Building the Kantorovich potential of three electrons on 8 sites of a square lattice

A finite lattice model has three electrons, at most one per site. The sites are A (0,0), B (1,0), C (0,1), D (1,1), E (0,2), F (1,2), G (0,3), H (1,3):

  A B
  C D
  E F
  G H

The Coulomb pair energy 60/r is rounded to w = 60, 42, 30, 27, 20, 19 at squared distances r² = 1, 2, 4, 5, 9, 10. The mean occupations are ρ = A 0.2, B 0.2, C 0.6, D 0.6, E 0.6, F 0.6, G 0.1, H 0.1. A plan is a mixture of configurations (lists of occupied sites) with these means, and V is the least mean repulsion of any plan. No quantum state with these occupations has less.

The pair energies are
   B  C  D  E  F  G  H
A 60 60 42 30 27 20 19
B    42 60 27 30 19 20
C       60 60 42 30 27
D          42 60 27 30
E             60 60 42
F                42 60
G                   60

Given any potential u on the sites, call a configuration's repulsion minus its sum of u its net energy. If c is the lowest of the 56 net energies, averaging gives V ≥ c + Σ u_i ρ_i. Start from the Hartree potential Σ_{j≠i} w_ij ρ_j, rounded: u = A 111, B 111, C 123, D 123, E 119, F 119, G 109, H 109. The lowest are ADG, BCH, with c = 89 − 111 − 123 − 109 = −254, so V ≥ −254 + 356.6 = 102.6.

If every lowest configuration has at most k electrons in a set S, but ρ(S) > k, raising u on S by δ gains δ(ρ(S) − k), until a fuller configuration ties. Each step scans many sets for an S with a large gain. It lists the configurations that are lowest, then one that ties with them soonest and its present net energy.
1. S = CDEF has ρ = 2.4 but gets 1 from ADG, BCH. ADE has 2 there, at 114 − 111 − 123 − 119 = −239, so δ = 15. Now u = (111, 111, 138, 138, 134, 134, 109, 109), c = −269, V ≥ 123.6.
2. S = CDEF has ρ = 2.4 but gets at most 2 from ADE, ADG, BCF, BCH. CDE has 3 there, at 162 − 138 − 138 − 134 = −248, so δ = 21. Now u = (111, 111, 159, 159, 155, 155, 109, 109), c = −311, V ≥ 132.
3. S = EF has ρ = 1.2 but gets 1 from ADE, BCF, CDE, CDF. CEF has 2 there, at 162 − 159 − 155 − 155 = −307, so δ = 4. Now u = (111, 111, 159, 159, 159, 159, 109, 109), c = −315, V ≥ 132.8.
4. S = GH has ρ = 0.2 but gets none from ADE, BCF, CDE, CDF, CEF, DEF. CFG has 1 there, at 114 − 159 − 159 − 109 = −313, so δ = 2. Now u = (111, 111, 159, 159, 159, 159, 111, 111), c = −315, V ≥ 133.2.

The lowest configurations can now be mixed into ρ, and such a plan attains the bound:
probability | configuration | repulsion | sum of u
0.2 | ADE | 42 + 30 + 42 = 114 | 429
0.2 | BCF | 42 + 30 + 42 = 114 | 429
0.1 | CDE | 60 + 60 + 42 = 162 | 477
0.1 | CDF | 60 + 42 + 60 = 162 | 477
0.1 | CEF | 60 + 42 + 60 = 162 | 477
0.1 | CFG | 42 + 30 + 42 = 114 | 429
0.1 | DEF | 42 + 60 + 60 = 162 | 477
0.1 | DEH | 42 + 30 + 42 = 114 | 429
Hence V = 0.2·114 + 0.2·114 + 0.1·162 + 0.1·162 + 0.1·162 + 0.1·114 + 0.1·162 + 0.1·114 = 133.2, which is 45.24 below the mean field, Σ_{i<j} w_ij ρ_i ρ_j = 178.44. Relative to that 45.24, the gap was 68% initially, 21% after step 1, 2.7% after step 2 and 0.88% after step 3.

Since c doesn't depend on ρ, the same u is a tangent bound for every other density:
charge moved | tangent bound | exact | an optimal plan
0.1 from G to H | 133.2 + 0.1·0 = 133.2 | 133.2 | 0.2 ADE + 0.2 BCF + 0.2 CDF + 0.2 CEF + 0.2 DEH
0.2 from E to D | 133.2 + 0.2·0 = 133.2 | 133.5 | 0.3 CDF + 0.2 ADE + 0.2 BCF + 0.1 CDG + 0.1 DEF + 0.1 DEH
0.3 from C to E | 133.2 + 0.3·0 = 133.2 | 133.8 | 0.2 ADE + 0.2 BEF + 0.2 DEF + 0.1 CDE + 0.1 CEF + 0.1 CFG + 0.1 DEH
0.4 from D to E | 133.2 + 0.4·0 = 133.2 | 138.3 | 0.4 CEF + 0.1 ADE + 0.1 AEF + 0.1 BCE + 0.1 BEF + 0.1 CEH + 0.1 DEG